The Lipkin–Meshkov–Glick model with 80 fermions: bounds from sums of squares

80 fermions occupy two 80-fold levels a distance 20 apart, in the multiplet of largest quasi-spin. They have the pair-scattering term −(S₊² + S₋²)/2, an exchange term 0.5 (S_x² + S_y²) and a one-body mixing −4 S_x. On the 81 states of S = 40, with [S_x, S_y] = iS_z,
H = −0.5 S_x² + 1.5 S_y² − 4 S_x + 20 S_z.
Bound the lowest eigenvalue E.

Bounds are rounded outwards (lower ones down, upper ones up). Gaps and percentages come from the printed numbers, unless stated otherwise.

A coherent state along the unit vector n has ⟨S_x²⟩ = 1580 n_x² + 20, so ⟨H⟩ = −790 n_x² + 2370 n_y² − 160 n_x + 800 n_z + 20. At n = (√0.7975, 0, −0.45), E ≤ −1112.9. At the unrounded minimum the curvatures of ⟨H⟩/S are 35.83 and 162.5, so harmonic fluctuations would lower its −1112.93 by (√162.5 − √35.83)²/4, to −1124.36 (uncertified). With m the projection on the unrounded best n, the states m = 39 and 38 lie 99.2 and 196 above m = 40, and |⟨40|H|38⟩| ≈ 45.1. Mixing m ≥ 38 gives E ≤ −1122.79, m ≥ 36 gives E ≤ −1124.35, m ≥ 32 gives E ≤ −1124.68 and m ≥ 24 gives E ≤ −1124.69.

Berezin–Lieb. H is an integral over coherent-state projectors, which resolve the identity, of a function found by S_x → 41 n_x and S_x² → 41·41.5 n_x² − 20.5. So E is at least that function's minimum on the sphere. The function is −850.75 n_x² + 2552.25 n_y² − 164 n_x + 820 n_z − 20.5. Adding 942.631 (n² − 1) and completing squares, E ≥ −20.5 − 942.631 − 82²/91.881 − 410²/942.631 ≥ −1214.7.

Real squares. Adding 0.555 times the Casimir S_x² + S_y² + S_z² = 1640 gives H + 910.2 = 0.055 S_x² + 2.055 S_y² + 0.555 S_z² − 4 S_x + 20 S_z. Completing each square, E ≥ −910.2 − 2²/0.055 − 10²/0.555 ≥ −1163.2. Equality would need the sharp values S_x ≈ 36.4, S_y = 0 and S_z ≈ −18.0, against ΔS_y ΔS_z ≥ |⟨S_x⟩|/2 ≈ 18.2.

Complex squares are positive too, and bring in the commutators:
A = 0.0419 S_x − 0.042 iS_y − 1.4795, A†A = 0.00175561 S_x² + 0.001764 S_y² − 0.1239821 S_x + 0.0017598 S_z + 2.18892025,
B = 0.5419 S_z − 1.041 iS_y + 9.979, B†B = 1.083681 S_y² + 0.29365561 S_z² − 0.5641179 S_x + 10.8152402 S_z + 99.580441.
With 0.5419 times the Casimir,
H + 888.716 = 0.0419 S_x² + 2.0419 S_y² + 0.5419 S_z² − 4 S_x + 20 S_z = A†A/0.0419 + B†B/0.5419 + r S_y² − 1.4795²/0.0419 − 9.979²/0.5419,
where r = 2.0419 − 0.042²/0.0419 − 1.041²/0.5419 ≈ 1.9×10⁻⁵ > 0. So E ≥ −888.716 − 1.4795²/0.0419 − 9.979²/0.5419 ≥ −1124.720.

Diagonalization gives E ≤ −1124.6994, which is about 11.8 below the best coherent state's −1112.93. Gaps are shares of that 11.8. The harmonic estimate is too high by 2.9%. The best sums of squares of polynomials of degree d in the spin give these bounds, beside the (uncertified) moments of their dual solutions. Each row has its own certificate, which isn't printed, so d = 1 can beat the rounded squares above.
d | operators | E ≥ | gap | ⟨S_x²⟩ | ⟨S_y²⟩ | ⟨S_z²⟩ | ⟨S_x⟩ | ⟨S_z⟩ | time
1 | 4 | −1124.7190 | 0.17% | 1257.72 | 9.20 | 373.08 | 35.33 | −18.42 | 20 ms
2 | 9 | −1124.6995 | 0.00085% | 1257.82 | 9.21 | 372.97 | 35.33 | −18.41 | 60 ms
exact | – | −1124.6995 | – | 1257.82 | 9.21 | 372.97 | 35.33 | −18.41 | –

For other spins, with the linear terms multiplied by S/40, the energy, that scale and each method's gap are below. The row S = 40 uses the figures above, and the others unrounded ones.
S | E ≤ | scale | Berezin–Lieb | real squares | d = 1 | d = 2
10 | −67.4 | 3.17 | 734% | 296% | 0.026% | 0.026%
20 | −277.2 | 6.02 | 756% | 317% | 0.25% | ≤0.01%
40 | −1124.6 | 11.8 | 763% | 326% | 0.17% | 0.00085%
80 | −4530.9 | 23.3 | 768% | 331% | 0.093% | ≤0.01%